Lower bounds from spin-reflection positivity for [14]annulene in the Hubbard model

The molecule is C₁₄H₁₄, with the SMILES C1=CC=CC=CC=CC=CC=CC=C1. Its 14 carbons, numbered in that order, have one π orbital each, and the 14 bonds are 1–2–…–14 and 1–14. The Hamiltonian is H = −t Σ hᵢⱼ + U Σ nᵢ↑nᵢ↓, where hᵢⱼ = Σσ (c†ᵢσ cⱼσ + h.c.) hops along a bond. Here t = 1 and U = 3, so energies are in units of t.

E(M) is the lowest energy of this finite lattice model with 14 π electrons and Sᶻ = M, that is, with total spin at least M. We certify these energies and the spin gap.

Bounds are rounded outwards (lower ones down, upper ones up), unless marked ≈. Differences and percentages come from the printed numbers, and errors marked < are rounded up.

Atoms 1, 3, 5, 7, 9, 11 and 13 form one sublattice, against seven in the other, and we start from half the difference, M = 0. Exchange particles and holes for the down spins, with a sign on one sublattice. A state becomes a 3432×3432 matrix W, indexed by the occupations a of seven up electrons and b of seven down holes. H acts as L(W) = TW + WT + D∘W, where T is the spinless hopping, ∘ multiplies entries, and D(a, b) = 21 − 3a·b. The cross term is minus a Gram matrix.

Replacing a Hermitian W by |W| can't raise that term and changes no other, so some lowest state has W₀ ⪰ 0 (Lieb). If W ≻ 0 and L(W) ⪰ eW, then E(0) tr(W₀W) = tr(W₀L(W)) ≥ e tr(W₀W). This matrix form of Barta's bound needs only 3432×3432 factorizations for 11,778,624 amplitudes. The Hückel levels are ±2, ±1.802 (twice), ±1.247 (twice) and ±0.445 (twice). W = 1 has L(W) = 2T, so the lowest seven give e ≈ 2×(−8.988) = −17.976. The best determinant found gives −8.33257 and a converged Lanczos vector −9.74882. Errors below are measured from the latter, as shares of the correlation energy between the two, 1.41625.

The matrix exp(−βT) is a projected spin-density-wave state, and multiplying its entries by exp(−gD), a Gutzwiller factor, keeps it positive. With tr W² = 1 and δ = 10⁻⁷ added to the diagonal, the largest e and the Rayleigh quotient bracket E(0) (a dash is below −100):

β | g = 0 | g = 0.1 | g = 0.2
0.5 | [−13.1, −8.1] | [−11.9, −7.4] | [−12.9, −6.3]
1 | [–, −8.5] | [−15.4, −9.26] | [−11.0, −8.88]
3 | [–, −7.5] | [−37, −9.13] | [−25, −9.54]

The best lower bound here, at β = 1 and g = 0.2, errs by 88%, and the best upper bound, at β = 3 and g = 0.2, by 15%. The latter state's own lower bound is worse than that of W = 1. Lanczos vectors grown from W = 1 needn't be positive, so δ is tuned for their lower bounds.

steps | least eigenvalue of W | δ | E(0) ≥ | error | E(0) ≤ | error
8 | −0.009 | 0.03 | −11.56 | 128% | −9.369 | 27%
16 | −8×10⁻⁴ | 0.01 | −11.65 | 134% | −9.7455 | 0.23%
32 | −2×10⁻⁷ | 3×10⁻⁶ | −9.767 | 1.3% | −9.74882 | <0.0008%

After 73 Lanczos steps, W's eigenvalues begin 0.727, 0.341, 0.178, 0.178 and 0.161, and 42 of the 3432 are below 10⁻⁷. With δ = 10⁻⁹ it proves −9.74883 ≤ E(0) ≤ −9.74882, in 260 s. Other sectors go the same way.

M | size of W | free electrons | E(M) ≥ | E(M) ≤ | E(M) − E(M − 1)
0 | 3432 | −17.976 | −9.7489 | −9.7488 | –
1 | 3003 | −17.086 | −9.3898 | −9.3897 | [0.3590, 0.3592]
2 | 2002 | −16.196 | −8.6397 | −8.6396 | [0.7500, 0.7502]
3 | 1001 | −13.702 | −7.3448 | −7.3447 | [1.2948, 1.2950]
4 | 364 | −11.208 | −5.7755 | −5.7754 | [1.5692, 1.5694]
5 | 91 | −7.604 | −3.9467 | −3.9466 | [1.8287, 1.8289]
6 | 14 | −4.000 | −2.0003 | −2.0002 | [1.9463, 1.9465]
7 | 1 | 0.000 | 0.0000 | 0.0000 | [2.0002, 2.0003]

So the ground state is a singlet, and the lowest state of higher spin is 0.3590 to 0.3592 above it, against 0.890 for free electrons.